Stability against breakup of a biexciton with hole masses 1.25 and 1 and electron masses 1.25 and 1

Four point charges move in continuous three-dimensional space, with H = Σ pᵢ²/2mᵢ + Σᵢ<ⱼ qᵢqⱼ/rᵢⱼ and ħ = 1. Particles 1 to 4 have charges +1, −1, +1, −1 and masses 1.25, 1.25, 1, 1. E is the bottom of the spectrum, at zero total momentum. Labels such as 12 name groups of particles. Is there a bound state, and by how much?

All bounds are rounded outwards (lower ones down, upper ones up), with T and the required −V rounded up. Percentages come from the printed numbers and, except the first trial function's, are rounded down.

By the HVZ theorem the continuum starts at the lowest breakup into two fragments. A trial energy proves binding only against lower bounds on those. A fragment with no attraction counts as 0, and a pair with attraction −g/r and ν = 1/mᵢ + 1/mⱼ has −g²/(2ν). Triples are bounded below by a verified local energy (Barta) or by their pairs. Upper bounds come from Gaussians or from their own breakups. Rounded outwards:
12: g = 1, ν = 1.6, energy −0.3125
14, 23: g = 1, ν = 1.8, energy [−0.27778, −0.27777]
34: g = 1, ν = 2, energy −0.25
123, 124: [−0.31687, −0.31458], at least 0.66% below its pair 12
134, 234: [−0.28258, −0.28067], at least 1.0% below its pair 14

The breakups, up to symmetry, are:
fragments | their charges | energy
12 + 34 | 0, 0 | −0.5625
14 + 23 | 0, 0 | [−0.55556, −0.55554]
123 + 4 | +1, −1 | [−0.31687, −0.31458]
134 + 2 | +1, −1 | [−0.28258, −0.28067]
13 + 24 | +2, −2 | 0
The lowest is 12 + 34.

A first trial function is exp(−Σ aᵢⱼrᵢⱼ²), with a₁₂ = 0.11, a₁₄ = a₂₃ = 5.9×10⁻⁴, a₃₄ = 0.070 and the rest zero. Its kinetic energy is (3/2)Σaν ≈ (3/2)(0.11 × 1.6 + 2 × 5.9×10⁻⁴ × 1.8 + 0.070 × 2) ≈ 0.477. Each ⟨1/r⟩ is √(8/(πΩ)), where Ω is the pair's resistance in a network of conductances aᵢⱼ: Ω₁₂ = 9.067, Ω₁₃ = Ω₂₄ = 853.3, Ω₁₄ = Ω₂₃ = 853.3, Ω₃₄ = 14.23. The potential energy is −0.5300 + 2 × 0.05463 − 2 × 0.05463 − 0.4230 ≈ −0.953. The total, about −0.476, is 15% short of −0.56250.

Sums of such Gaussians, symmetrized and with every aᵢⱼ locally optimized as a random search adds terms, under a growing cap on their widths, give in ball arithmetic the upper bounds U. Margins are relative, and rounded down.
Gaussians | U | margin below −0.56250 | seconds
1 | −0.498 | −11.5% | 0.1
3 | −0.547 | −2.76% | 0.4
8 | −0.561 | −0.267% | 1
20 | −0.57383 | 2.01% | 2.0
60 | −0.57691 | 2.56% | 4.9
200 | −0.57717 | 2.60% | 19

U first passes −0.56250 with 20 Gaussians. The system is bound, by at least 0.0146. A separate splitting of H into triples gives E ≥ −0.6475, so the binding energy is at most 0.0850.

In the last trial state (⟨1/r⟩ is rounded so as to raise the energy, and ⟨r⟩ is uncertified):
pairs | qᵢqⱼ | ⟨1/r⟩ | ⟨r⟩ | ⟨r⟩ of the pair alone
12 | −1 | 0.47326 | 3.55 | 2.40
13, 24 | +1 | 0.24551 | 5.45 | –
14, 23 | −1 | 0.38881 | 4.31 | 2.70
34 | −1 | 0.39445 | 4.01 | 3.00
Its potential energy is thus V ≤ −1.1543, and its kinetic energy is found to be T ≤ 0.18297/m₁ + 0.18297/m₂ + 0.14222/m₃ + 0.14222/m₄. For other masses the same state, best dilated, gives E ≤ −V²/(4T). That proves binding if it's below each breakup whose fragments don't have opposite charges, since a 1/r tail binds any that do. For example:
change | T | E ≤ | those breakups ≥ | verdict
m₁ × 0.5 | 0.72357 | −0.4603 | −0.4701 (14 + 23) | undecided
m₁ × 0.9 | 0.59346 | −0.5612 | −0.5461 (12 + 34) | bound
m₁ × 1.1 | 0.56389 | −0.5907 | −0.5774 (12 + 34) | bound
m₁ × 2 | 0.50401 | −0.6609 | −0.6667 (12 + 34) | undecided
m₃ × 0.5 | 0.71942 | −0.4630 | −0.4792 (12 + 34) | undecided
m₃ × 0.9 | 0.59300 | −0.5617 | −0.5494 (12 + 34) | bound
m₃ × 1.1 | 0.56427 | −0.5903 | −0.5745 (12 + 34) | bound
m₃ × 2 | 0.50609 | −0.6581 | −0.6624 (14 + 23) | undecided
At the original masses it's enough that −V ≥ 1.1397 > √(4 × 0.57720 × 0.56250). The repulsions add up to at most 0.4911 and can only raise thresholds, so they could all be 2.9% stronger.

Suppose that only one level of the trial state's symmetry lay below ρ = −0.56250, which isn't proved. With the state's variance of 0.00854 and ρ − U ≥ 0.0146, Temple's inequality would give E ≥ −0.5771714 − 0.00854/0.0146 ≥ −1.163, no better than −0.6475. A further calculation, which weights the residual by the inverse kinetic energy (Lehmann and Goerisch), would give −0.577845. Without the hypothesis, this shows only that some level lies between that value and ρ.